Bounds from concavity in the t–J model on the trimerized chain at n = 5/6

Spin-½ electrons move on an infinite one-dimensional lattice with sites A, B and C in each cell, and the operators c are projected so that no site is doubly occupied. Each cell's bonds, with the far end's cell offset in brackets, are of two types:
  α (in trimers): A–B, B–C, with t = 1, J = 0.2
  β (between trimers): C–A(1), with t = 0.7, J = 0.1
Each site has two bonds.

  H = Σ_bonds [−t T_ij + J(S_i·S_j − (1/4) n_i n_j)],

with T_ij = Σ_σ (c†_iσ c_jσ + h.c.), n_i = n_i↑ + n_i↓ and S_i the spin at i. There are n = 5/6 electrons per site, or 5/2 per cell, and e is the ground-state energy per site. Let x = 0.7 be the hopping on the β bonds. What do energy bounds at other values of x prove about w = ⟨∂H/∂x⟩ per site, in any ground state at x = 0.7?

Bounds on e and w are rounded outwards (lower ones down, upper ones up). Gaps come from the printed numbers.

Here w = −(1/3)⟨T_ij on β bonds⟩, averaged over equivalent terms. The ground state at x = 0.7 is a trial state at any other x, so e(x) ≤ e(0.7) + (x − 0.7)w. A lower bound at a larger x therefore limits w from below, and one at a smaller x from above.

Lower bounds come from Anderson's argument. In a symmetry-averaged state equivalent terms have equal means, so one cell of H − μ Σ n_i has the same mean as any cluster operator h with the same total coefficient for each type of term. That mean is at least the lowest level of h over all particle numbers. The equivalent sites are A ~ C. The coefficients are optimized on the sites A0 B0 C0 A1 B1, and then on B0 C0 A1 B1 C1 A2 B2 C2 A3 B3, there with T_ij and S_i·S_j allowed on further pairs, in 8 s a point. Sites are named by position, so B1 is site B of cell 1. Upper bounds are from matrix-product states of bond dimension up to 56. The gap between the two is given relative to the energy that the upper bound gains over uncorrelated sites, filled at random.

At x = 0.7, with sites numbered from 1 as listed, the coefficients on five sites, at μ = 1.57, round to
  h = −1.46 T_12 − 0.2 T_23 − 0.34 T_45 − 0.7 T_34 + 0.13 S_1·S_2 + 0.24 S_2·S_3 + 0.03 S_4·S_5 + 0.1 S_3·S_4 − 0.41 n_1 n_2 + 0.14 n_2 n_3 + 0.17 n_4 n_5 − 0.025 n_3 n_4 − 1.11 n_1 − 0.88 n_3 − 1.15 n_4 − 1.09 n_2 − 0.48 n_5.
With 0, 1, 2, … electrons the lowest levels are about 0.00, −2.57, −4.36, −4.94, −5.078, −5.075. The proved minimum gives e ≥ [−5.0780 + 1.57 × 2.5]/3 ≥ −0.3844. A separate certificate, not shown, has less rounded coefficients, and its own minimum over all particle numbers gives −0.3842.

At x = 1.4, the coefficients on five sites, at μ = 2.05, round to
  h = −1.37 T_12 − 0.33 T_23 − 0.3 T_45 − 1.4 T_34 + 0.13 S_1·S_2 + 0.24 S_2·S_3 + 0.03 S_4·S_5 + 0.1 S_3·S_4 − 0.16 n_1 n_2 − 0.09 n_2 n_3 + 0.15 n_4 n_5 − 0.025 n_3 n_4 − 0.96 n_1 − 1.42 n_3 − 1.72 n_4 − 1.55 n_2 − 0.5 n_5.
The levels are about 0.00, −3.08, −5.75, −6.33, −6.518, −6.515. The proved minimum gives e ≥ [−6.5178 + 2.05 × 2.5]/3 ≥ −0.4643. A separate certificate with less rounded coefficients gives −0.4641.

The table's other lower bounds, including all those on 10 sites, come from separate certificates that are not shown. Unless stated otherwise, what follows uses the better lower bound in each row.
x | lower bound, 5 sites | lower bound, 10 sites | upper bound | uncorrelated sites | gap
0 | −0.3176 | −0.3151 | – | – | –
0.175 | −0.3328 | −0.3258 | – | – | –
0.35 | −0.3490 | −0.3393 | −0.3360 | −0.0289 | 1.1%
0.525 | −0.3662 | −0.3544 | – | – | –
0.7 | −0.3842 | −0.3710 | −0.3665 | −0.0289 | 1.3%
1.05 | −0.4227 | −0.4076 | – | – | –
1.4 | −0.4641 | −0.4482 | −0.4431 | −0.0289 | 1.2%
2.1 | −0.5541 | −0.5381 | – | – | –
2.8 | −0.6513 | −0.6361 | – | – | –

The chords from x = 0.7 are:
  to 0: w ≤ (−0.3665 + 0.3151)/0.7 ≤ −0.073
  to 0.175: w ≤ (−0.3665 + 0.3258)/0.525 ≤ −0.077
  to 0.35: w ≤ (−0.3665 + 0.3393)/0.35 ≤ −0.077
  to 0.525: w ≤ (−0.3665 + 0.3544)/0.175 ≤ −0.069
  to 1.05: w ≥ (−0.4076 + 0.3665)/0.35 ≥ −0.118
  to 1.4: w ≥ (−0.4482 + 0.3665)/0.7 ≥ −0.117
  to 2.1: w ≥ (−0.5381 + 0.3665)/1.4 ≥ −0.123
  to 2.8: w ≥ (−0.6361 + 0.3665)/2.1 ≥ −0.129
So −0.117 ≤ w ≤ −0.077, from x = 1.4 and 0.35. The trial state has −0.096 (uncertified). With five sites the range is −0.134 to −0.069. The short chord to 1.05 is not the best, and over so small a step the gap 0.0045 amounts to 0.013 in w.

At x = 0.35 the best chords go to 0.7 and 0: w ≥ (−0.3710 + 0.3360)/0.35 ≥ −0.100 and w ≤ (−0.3360 + 0.3151)/0.35 ≤ −0.059, against −0.077 in the trial state.
At x = 1.4 the best chords go to 2.1 and 0.7: w ≥ (−0.5381 + 0.4431)/0.7 ≥ −0.136 and w ≤ (−0.4431 + 0.3710)/0.7 ≤ −0.103, against −0.121 in the trial state.
Thus w falls by at least 0.003 from x = 0.35 to 1.4. Concavity also fills in the table: e(0.875) is at least the average of −0.3710 and −0.4076, so at least −0.3893, and at most −0.3665 + 0.175 × (−0.077) ≤ −0.3799.